Casimir bounds for spins 1 on a 15-site fragment of the simple cubic lattice

All 15 sites have spin s = 1. H = Σ J Sᵢ·Sⱼ over 25 bonds:
J = 3 on 1–2, 2–3, 2–5, 4–5, 5–6, 7–8, 8–9, 10–11, 11–12, 13–14, 14–15
J = 2 on 1–4, 3–6, 4–7, 4–10, 5–8, 5–11, 6–9, 6–12, 7–13, 8–14, 9–15, 10–13, 11–14, 12–15
Bound E₀, the lowest of its 1.4×10⁷ energies, by splitting H into solvable pieces.

Bounds, including those in the coupled state's steps, are rounded outwards (lower ones down, upper ones up). Gaps, the slack and its shares come from the printed numbers.

If H is a sum of pieces, E₀ is at least the sum of their lowest eigenvalues. S(A) sums the spins on the sites A, so S(A)² = Σ s(s+1) + 2Σ Sᵢ·Sⱼ. Two such spins of sizes a and b, coupled to c (written a ⊗ b → c), have S(A)·S(B) = [c(c+1) − a(a+1) − b(b+1)]/2. Images are under the 4 symmetries generated by (1 3)(4 6)(7 9)(10 12)(13 15) and (7 10)(8 11)(9 12).

Minimizing each bond, E₀ ≥ −11×3×1×(1 + 1) − 14×2×1×(1 + 1) = −122. That would need S₅·S(2,4,6,8,11) = −5×2 = −10, below its minimum −6.

A star is a site with some of its neighbours. A linear program shares the couplings among stars:
  2 S₄·S(1,5,7,10) ≥ −2×1×(4 + 1) = −10; likewise S₆·S(3,5,9,12)
  S₅·S(4,6,8,11) ≥ −1×(4 + 1) = −5
  3 S₂·S(1,3,5) ≥ −3×1×(3 + 1) = −12
  S₈·S(5,7,9) ≥ −1×(3 + 1) = −4; likewise S₁₁·S(5,10,12)
  2 S₈·S(7,9,14) ≥ −2×1×(3 + 1) = −8; likewise S₁₁·S(10,12,14)
  2 S₁₃·S(7,10,14) ≥ −2×1×(3 + 1) = −8; likewise S₁₅·S(9,12,14)
  S₁₄·S(13,15) ≥ −1×(2 + 1) = −3
Pairs in several pieces get their full J: 2 + 1 = 3 on 4–5, 7–8, 13–14; 2×1 = 2 on 5–8 (and pairs equivalent by symmetry). So E₀ ≥ −2×10 − 5 − 12 − 2×4 − 2×8 − 2×8 − 3 = −80. Bicliques such as S(1,5)·S(2,4) gain nothing.

Any state's mean energy bounds E₀ from above. A collinear state with 2, 4, 6, 8, 11, 13, 15 down satisfies every bond and gives −11×3 − 14×2 = −61. In a coupled state Sᵢ acts as gᵢS(A) (projection theorem), with g = 1 at first. Joining A to B adds the energy K times the product S(A)·S(B), where K = Σ J gᵢgⱼ over the bonds between them:
  Align S(1,3,5) to 3: g = 1/3.
  Align S(4,11,13) to 3: g = 1/3.
  Align S(9,12) to 2: g = 1/2.
  S(1,3,5) with S₂, 3 ⊗ 1 → 2: product (6 − 12 − 2)/2 = −4, K = 3×3×(1/3) = 3, energy −12; g scales by (12 − 4)/6 = 4/3 and −1/3.
  S(1,2,3,5) with S(9,12), 2 ⊗ 2 → 4: product (20 − 6 − 6)/2 = 4, K = 0, energy 0; g scales by 1/2 and 1/2.
  S(1,2,3,5,9,12) with S₆, 4 ⊗ 1 → 3: product (12 − 20 − 2)/2 = −5, K = 2×(2/9) + 3×(2/9) + 2×2×(1/4) = 19/9, energy −95/9; g scales by (20 − 5)/12 = 5/4 and −1/4.
  S(1,2,3,5,6,9,12) with S₁₄, 3 ⊗ 1 → 4: product (20 − 12 − 2)/2 = 3, K = 0, energy 0; g scales by (12 + 3)/20 = 3/4 and 1/4.
  S(1,2,3,5,6,9,12,14) with S₁₅, 4 ⊗ 1 → 3: product (12 − 20 − 2)/2 = −5, K = 2×2×(15/64) + 3×(1/4) = 1.6875, energy −8.4375; g scales by (20 − 5)/12 = 5/4 and −1/4.
  S(1,2,3,5,6,9,12,14,15) with S₇, 3 ⊗ 1 → 4: product (20 − 12 − 2)/2 = 3, K = 0, energy 0; g scales by (12 + 3)/20 = 3/4 and 1/4.
  S(1,2,3,5,6,7,9,12,14,15) with S₈, 4 ⊗ 1 → 3: product (12 − 20 − 2)/2 = −5, K = 2×(25/128) + 3×(1/4) + 3×(225/1024) + 2×(15/64) = 2323/1024, energy < −11.34277; g scales by (20 − 5)/12 = 5/4 and −1/4.
  S(1,2,3,5…9,12,14,15) with S₁₀, 3 ⊗ 1 → 4: product (20 − 12 − 2)/2 = 3, K = 0, energy 0; g scales by (12 + 3)/20 = 3/4 and 1/4.
  S(1,2,3,5…10,12,14,15) with S(4,11,13), 4 ⊗ 3 → 1: product (2 − 20 − 12)/2 = −15, K > 1.8952840, energy < −28.42926.
So E₀ ≤ −12 − 95/9 − 8.4375 − 11.34277 − 28.42926 < −70.765, with S = 1.

method | certified E₀ | relative gap to −74.823
25 bonds | ≥ −122.000 | 63%
+ 111 stars | ≥ −80.000 | 6.9%
+ 13 bicliques | ≥ −80.000 | 6.9%
+ mixtures of S(A)², S(B)², S(A)·S(B) on pairs, ≤ 6 connected sites, stars or bicliques (0.5 s) | ≥ −80.000 | 6.9%
SDP, ⟨O†O⟩ ≥ 0 for O linear in the spins (42 moments, <0.1 s) | ≥ −122.001 | 63%
SDP, O quadratic (1701 moments, 4 s) | ≥ −75.281 | 0.61%
collinear | ≤ −61.000 | 18%
coupled | ≤ −70.765 | 5.4%
matrix-product state (80 multiplets kept, S = 1, 2 s) | ≤ −74.823 | 0

Uncertified ⟨Sᵢ·Sⱼ⟩, averaged over images, in the matrix-product state (coupled state in brackets): −1.374 (−1.333) on 1–2, −1.228 (−1.013) on 1–4, −1.123 (−1.333) on 2–5, −1.208 (−1.013) on 4–5, −1.153 (−1.230) on 4–7, −1.028 (−0.946) on 5–8, −1.310 (−1.157) on 7–8, −1.240 (−1.191) on 7–13, −1.065 (−1.135) on 8–14, −1.302 (−1.174) on 13–14. The last split's slack, −74.823 + 80 = 5.177, divides among its pieces by how far their means in that state (from unrounded correlations) exceed their minima:
piece | mean | minimum | share with images
2 S₈·S(7,9,14) | −7.37 | −8 | 24%
2 S₄·S(1,5,7,10) | −9.48 | −10 | 20%
2 S₁₃·S(7,10,14) | −7.56 | −8 | 17%
S₈·S(5,7,9) | −3.65 | −4 | 14%
S₅·S(4,6,8,11) | −4.47 | −5 | 10%
S₁₄·S(13,15) | −2.60 | −3 | 8%
3 S₂·S(1,3,5) | −11.61 | −12 | 8%
Rounding makes the shares total 101%.